Stark shift of N,N-dimethylformamide at 2 kV/cm

Treat N,N-dimethylformamide (SMILES CN(C)C=O) as a rigid rotor with principal axes a, b and c, ignoring nuclear spin. Its calculated dipole (B3LYP/def2-SVPD) is 4.06 D along the a axis and 0.47 D along the b axis. With no angular momentum about the field, a state is a function of the field's direction n = (x, y, z) in the frame (a, b, c). In GHz, with its rounded rotational constants, a coupling of 0.5034 per D·kV/cm and L = −i n×∇ on the unit sphere,

H = 8.9 L_x² + 4.18 L_y² + 2.95 L_z² − 4.09x − 0.47y.

Bound its lowest eigenvalue E, and how well 2 kV/cm orients the dipole. All claims are about this model, not about experiment.

Bounds, including derived ones and any figure marked "at least", are rounded outwards (lower ones down, upper ones up), and the field term's minimum is rounded down. Gaps and percentages come from the printed bounds.

The field term alone gives E ≥ −4.11692. To use the kinetic energy, take Barta's bound E ≥ min Hψ/ψ with ψ = exp(k·n). The linear part of this local energy is (7.13k_x − 4.09)x + (11.85k_y − 0.47)y, when k_z = 0, and the rest is −8.9(n×k)_x² − 4.18(n×k)_y² − 2.95(n×k)_z². Cancelling the linear part, with k ≈ (0.574, 0.0397, 0), proves E ≥ −1.390. The better choice k = (0.46, 0.03, 0) has

Hψ/ψ ≈ −0.8102x − 0.1145y − 0.0027x² + 0.0814xy − 0.6242y² − 0.8925z².

Add 0.893(x² + y² + z² − 1), which is zero, and complete the squares:

0.8903(x + 0.04572y − 0.455)² + 0.2669(y − 0.1451)² + 0.000502z² − 1.0829.

Done in exact fractions, this gives E ≥ −1.083.

From above, k = (0.53, 0.04, 0) has |⟨n⟩| = coth 2|k| − 1/(2|k|) = 0.330226, with |k| = 0.531507, and energy (0.330226/0.531507)(3.565·0.53² + 5.925·0.04² − 4.09·0.53 − 0.47·0.04). Hence E ≤ −0.7304.

For a convergent ladder, keep the spherical harmonics up to J, and within the rest replace the field term by its minimum, about −4.11692. That lowers H and leaves only shell J + 1 coupled; higher shells lie above 2.95(J + 2)(J + 3) − 4.11692. At J = 0 the coupled levels solve E = −4.09²/[3(3.013 − E)] − 0.47²/[3(7.733 − E)], the rest of shell 1 lies at 8.963, and the bound is the least of all these.

J | lower | Ritz (upper) | gap/|E| | time
0 | −1.4 | 0 | 191% | 5 ms
1 | −0.739 | −0.716 | 3.1% | 7 ms
2 | −0.734015 | −0.733924 | 0.012% | 6 ms
3 | −0.73400602 | −0.73400588 | 1.9×10⁻⁵% | 6 ms
4 | −0.73400601 | −0.73400600 | 1.4×10⁻⁶% | 7 ms

So the exponentials miss E by 48% from below and 0.49% from above, and the ladder passes them at J = 1 and J = 2. Second-order perturbation theory, −(4.09²/7.13 + 0.47²/11.85)/3 = −0.7883, is too low by at least 0.054. Harmonic libration about the field, with quanta 4.928 and 5.910, gives half their sum less 4.11692, or 1.3021, too high by at least 2.0. Taken alone, the dipole along a gives [−0.72843, −0.72842] and the dipole along b gives [−0.0062115, −0.0062114]; their sum is too low by at least 0.00062.

E is concave in the field, and its slope against the relative field is −√(4.09² + 0.47²)⟨cos⟩, for the angle between dipole and field. At 1.98 and 2.02 kV/cm it is at least −0.72032 and −0.74781, against at most −0.734 midway. So (−0.72032 + 0.734)/0.01 ≤ √(4.09² + 0.47²)⟨cos⟩ ≤ (−0.734 + 0.74781)/0.01, and for N,N-dimethylformamide ⟨cos⟩ lies in [0.3322, 0.3355]. The last Ritz state has ⟨n⟩ = (0.333, 0.024, 0), uncertified, for a dipole along (0.993, 0.114, 0). The next eigenvalue of this H, 7.13 above E without a field, lies in [7.537460, 7.537461] by the last row's matrices, which is 8.27146 to 8.27147 above it.

Gaps and ratios use the printed bounds unless stated. Intermediate decimals and uncertified values are each rounded from full precision. The comparisons with E use the table's best bounds, which are tighter than the worked exponentials'.